Bose–Hubbard model on the square lattice at fixed chemical potential: moment bootstrap

Each site of the infinite square lattice holds any number of bosons, n = b†b. A site has 4 neighbours.
H = −Σ_⟨ij⟩ (b_i†b_j + h.c.) + 3 Σ n_i(n_i − 1).
Bound e, the lowest energy per site over all particle numbers.

Bounds and proved ranges are rounded outwards (lower ends down, upper ends up). Gaps come from the rounded bounds.

For a first lower bound, dropping (b_i − b_j)†(b_i − b_j) ≥ 0 from every bond leaves 3n(n − 1) − 4n on each site. For n = 0, 1, 2, … this convex function starts 0, −4, −2, 6, so e ≥ −4.

Trial states give the upper bounds −1.983 from a mean-field product with ⟨n⟩ = 0.92 and |⟨b⟩| = 0.89; −2.019 from a product of clusters of 4 sites.

The bootstrap works with the moments of a large periodic lattice's ground state, which stays a ground state when averaged over the space group, complex conjugation and the global phase. Let 1 be a neighbour of site 0, and average over the choices. Then
e = 3⟨b†²b²⟩ − 4⟨b₀†b₁⟩.
Minimizing this under constraints that the ground state obeys gives a lower bound. For any operators O, the matrix ⟨O†O′⟩ is positive (positivity), and ⟨[H, O]⟩ = 0 (stationarity). As no O can lower the energy, the matrix G(O, O′) = ½⟨O†[H, O′] + O′†[H, O]⟩ is positive too (stability). For example,
G(b, b) = −6⟨b†²b²⟩ + 4⟨b₀†b₁⟩
G(b†, b†) = 12⟨n⟩ + 6⟨b†²b²⟩ − 4⟨b₀†b₁⟩
G(n, n) = 4⟨b₀†b₁⟩
G(b², b²) = −6⟨b†²b²⟩ − 12⟨b†³b³⟩ + 8⟨b₀†²b₀b₁⟩
G(b†b², b†b²) = −6⟨b†²b²⟩ − 18⟨b†³b³⟩ − 6⟨b†⁴b⁴⟩ + 8⟨b₀†²b₀b₁⟩ + 4⟨b₀†³b₀²b₁⟩
G(b†², b†²) = 12 + 96⟨n⟩ + 78⟨b†²b²⟩ + 12⟨b†³b³⟩ − 16⟨b₀†b₁⟩ − 8⟨b₀†²b₀b₁⟩
G(b, b†b²) = −6⟨b†²b²⟩ − 6⟨b†³b³⟩ + 4⟨b₀†²b₀b₁⟩

The first rung is positivity for the operators 1, b₀², b₀³, and b, b† and n on site 0 and its 4 neighbours. Later rungs add stationarity and stability, which grow with the moments in use, and these groups of operators with their adjoints (not counting any that the first rung has):
hops (8 operators): b_i†b_j, n_j on bonds at site 0
far (40 operators): b within three steps
two-step (28 operators): b_i†b_k for two-step paths that contain site 0
cubics (42 operators): b_i, n_i b_i, n_i b_j, b_i†b_j² on the hops' bonds
pairs (17 operators): b_i², b_i b_j there
quartics (25 operators): b_i†²b_i², b_i†²b_i b_j, n_i n_j there
integers: ⟨O†(n₀ − m)(n₀ − m − 1)O′⟩ is positive, for m = 0…3 and O of degree 2 or less
Each dual certificate is checked in interval arithmetic. Its residual is controlled by a priori bounds ⟨b†ᵏbᵏ⟩ ≤ 1.7, 1.2, 1.2, 1.4, … for k = 1, 2, …, which follow from G(bᵏ, bᵏ) ≥ 0.

Each row keeps the earlier constraints. Where there was a choice, the first column shows the gap that each candidate would leave, and the best was taken. Gaps to −2.019 are relative to the size of the best trial state's hopping energy, which is 3.22.
gap if added | added | moments | largest matrix | e ≥ | gap | seconds (other candidates excluded)
– | first rung | 9 | 6 | −4.084 | 64% | 0.03
– | stationarity and stability | 14 | 6 | −4.084 | 64% | 0.04
hops 15%, far 64%, two-step 33%, cubics 15%, pairs 64%, quartics 55%, integers 62% | cubics | 56 | 26 | −2.487 | 15% | 0.1
hops 9.7%, far 13%, two-step 11%, pairs 13%, quartics 10%, integers 11% | hops | 74 | 26 | −2.330 | 9.7% | 0.1
far 9.3%, two-step 7.5%, pairs 9.3%, quartics 8.0%, integers 8.9% | two-step | 143 | 42 | −2.261 | 7.5% | 0.3
far 6.6%, pairs 6.8%, quartics 5.4%, integers 6.1% | quartics | 377 | 67 | −2.193 | 5.4% | 0.8
far 4.2%, pairs 5.3%, integers 5.3% | far | 580 | 67 | −2.155 | 4.2% | 2
pairs 4.1%, integers 4.1% | integers | 592 | 67 | −2.152 | 4.1% | 3
– | pairs | 592 | 67 | −2.151 | 4.1% | 3
The last rung has 66 stationarity equations. Its gap is 8.7% without stability, 6.1%* without quartics, 5.6% without two-step, 5.6% without cubics, 5.3% without far, 5.1% without hops, 4.2% without stationarity and still 4.1% without integers or without pairs. An asterisk means that the solver stalled short of the optimum, and the entry is the best that was certified with those constraints or some of them.

Some optimal moments of the first and last rungs follow. They are uncertified, and quantities at an optimum use their unrounded values. Extremizing a moment on the last rung, with the energy held below the best trial state's, proves a range for it. A dash marks a first-rung moment that isn't in e.
moment | first rung | last rung | proved range
⟨n⟩ | 1.17 | 0.95 | 0.84 to 1.03
⟨b†²b²⟩ | 0.19 | 0.39 | 0.27 to 0.47
⟨b₀†b₁⟩ | 1.17 | 0.83 | 0.71 to 0.89
⟨n₀n₁⟩ | – | 0.83 | 0.64 to 0.99
⟨b†³b³⟩ | – | 0.072 | 0.032 to 0.104
At the last optimum, G(b, b†b²)² ≤ G(b, b) G(b†b², b†b²) reads 0.662² ≤ 0.985 × 1.10. The bounds leave open whether the density is exactly 1. In all, −2.151 ≤ e ≤ −2.019. Fitted to the last rung's moments, the operator A ≈ b₀ + 0.8n₀b₀ − 0.35 Σ_j b_j + 0.018n₀ Σ_j b_j − 0.069 Σ_j n_j b_j has ⟨A†A⟩ = 0.0013 before rounding, against 0.95 for its first term alone, so its square is a nearly tight constraint.

With stationarity, stability, cubics, hops and two-step added, at other chemical potentials:
coefficient of Σ n | e ≥ | trial state's e | ⟨n⟩
3 | −0.218 | −0.146 | 0.15 to 0.46
3/2 | −1.02 | −0.84 | 0.41 to 0.83
−3/2 | −3.91 | −3.61 | 0.90 to 1.39
−3 | −5.94 | −5.61 | 1.16 to 1.65